Density-matrix conditions for a sawtooth ring of 3 triangles in the Hubbard model

The six sites have one orbital each, and the nine bonds are 1–2–3, 1–3, 1–4, 1–5, 2–4, 2–6, 3–5 and 3–6. The Hamiltonian is H = −t Σ hᵢⱼ + U Σ nᵢ↑nᵢ↓, where hᵢⱼ = Σσ (c†ᵢσ cⱼσ + h.c.) hops along a bond. Here t = 1 and U = 12, so energies are in units of t.

We bound E₀, the lowest energy of this finite lattice model with five electrons and any spin, by minimizing ⟨H⟩ under conditions that every two-electron density matrix obeys. The dual solutions are verified in interval arithmetic.

Bounds are rounded outwards (lower ones down, upper ones up). Gaps, gains and their percentages come from the printed numbers, and those marked ≤ are rounded up.

The one-electron levels are −3.236, −0.618 (twice), 1.236 and 1.618 (twice), so five free electrons leave an open shell, with three in the two orbitals at −0.618. The best determinant found gives E₀ ≤ −2.892 and a Lanczos vector of spin 1/2 over 300 determinants gives E₀ ≤ −4.055, a correlation energy of 1.163.

Averaged over spin rotations and the six permutations of the sites that preserve H, the one- and two-electron density matrices have 80 distinct entries, which fix ⟨H⟩ and are tied by ⟨Σnᵢ⟩ = 5 and ⟨c†c(Σnᵢ − 5)⟩ = 0. Condition D asks for ⟨A†A⟩ ≥ 0 for every combination A of products cc, which gives blocks of 21 singlet and 15 triplet pairs. Alone, it lets all 10 electron pairs take the ground state of two electrons with the one-body terms divided by 4. That energy is at least −1.2927 for a singlet and −0.9636 for a triplet, so E₀ ≥ 10×(−1.2927) = −12.9270. This puts 4.25 electrons in one orbital.

Q does the same for c†c†, and G for c†c less a constant, with 36 charge and 36 spin operators. T1 and T2 ask for ⟨A†A + AA†⟩ ≥ 0 with A made of ccc or of c†cc, in which three-electron terms cancel; T2 has 216 spin-½ and 90 spin-3/2 operators. Symmetry splits the blocks further.

conditions | largest block | seconds | E₀ ≥ | gap/correlation energy
DQ | 13 | 0.04 | −6.157 | 181%
DG | 20 | 0.07 | −5.078 | 88%
DQG | 20 | 0.07 | −5.052 | 86%
DQG + T1 | 36 | 0.1 | −4.577 | 45%
DQG + T2 terms within a bond | 31 | 0.1 | −4.868 | 70%
DQG + T2 terms on any two sites | 52 | 0.3 | −4.691 | 55%
DQG + T1 + T2 | 112 | 1.3 | −4.433 | 33%
DQG at Sᶻ = ½, without the spin average | 39 | 0.5 | −4.881 | 71%

The optima found violate the missing conditions by these lowest eigenvalues, for A with a unit vector of coefficients over distinct products of spin orbitals.

optimum | Q (singlet, triplet) | G (charge, spin) | T1 (spin ½, 3/2) | T2 (spin ½, 3/2)
D | −1.3, −1.3 | −1.3, −6.4 | −1.4, −1.4 | −6.4, −6.4
DQ | imposed | −0.24, −0.30 | −0.14, −0.099 | −0.35, −0.40
DG | −0.035, ≥ 0 | imposed | −0.081, −0.029 | −0.091, −0.067
DQG | imposed | imposed | −0.067, −0.024 | −0.093, −0.069
DQG + T1 | imposed | imposed | imposed | −0.028, −0.027

A most violated T2 operator at the DQG optimum has 2%, 70% and 28% of its weight on one, two and three sites. Of the 0.619 that T1 and T2 gain together, T1 alone brings 77% and T2 within bonds 30%. Taking one block out of DQG lowers its unrounded bound by 2.187 for D's singlets, 0.377 for G's spin block, 0.097 for G's charge block, 0.026 for Q's singlets and 0.017 for D's triplets, and by under 0.001 for Q's triplets. Some of the uncertified optimal moments compare with the symmetry-averaged trial state's as follows.

moment | DQ | DQG | all five | trial state
⟨n₁⟩ | 0.808 | 0.802 | 0.782 | 0.770
⟨n₄⟩ | 0.858 | 0.865 | 0.884 | 0.897
⟨n₁↑n₁↓⟩ | 0.006 | 0.011 | 0.018 | 0.020
⟨n₄↑n₄↓⟩ | 0.005 | 0.008 | 0.011 | 0.012
⟨h₁₂⟩ | 0.592 | 0.570 | 0.615 | 0.611
⟨h₁₄⟩ | 0.794 | 0.673 | 0.602 | 0.558
⟨S₁·S₂⟩ | −0.187 | −0.109 | −0.131 | −0.127
⟨S₁·S₄⟩ | −0.374 | −0.207 | −0.196 | −0.179
natural occupation 2 | 1.295 | 1.215 | 1.159 | 1.167
natural occupation 3 | 1.295 | 1.215 | 1.159 | 1.167
natural occupation 4 | 0.216 | 0.377 | 0.504 | 0.585

As the electron number N varies, the first three rungs give these lower bounds.

N | best determinant | trial spin | E₀ ≤ | DQ | DG | DQG | last gap/correlation energy
2 | −4.48994 | 0 | −5.51103 | −5.51104 | −5.51104 | −5.51104 | ≤0.01%
3 | −4.561 | 1/2 | −5.550 | −6.324 | −5.806 | −5.803 | 26%
4 | −4.024 | 1 | −5.398 | −6.643 | −5.874 | −5.825 | 31%
5 | −2.892 | 1/2 | −4.055 | −6.157 | −5.078 | −5.052 | 86%
6 | −1.012 | 0 | −1.506 | −3.407 | −2.168 | −2.094 | 119%
7 | 8.764 | 1/2 | 8.367 | 6.578 | 4.917 | 7.468 | 226%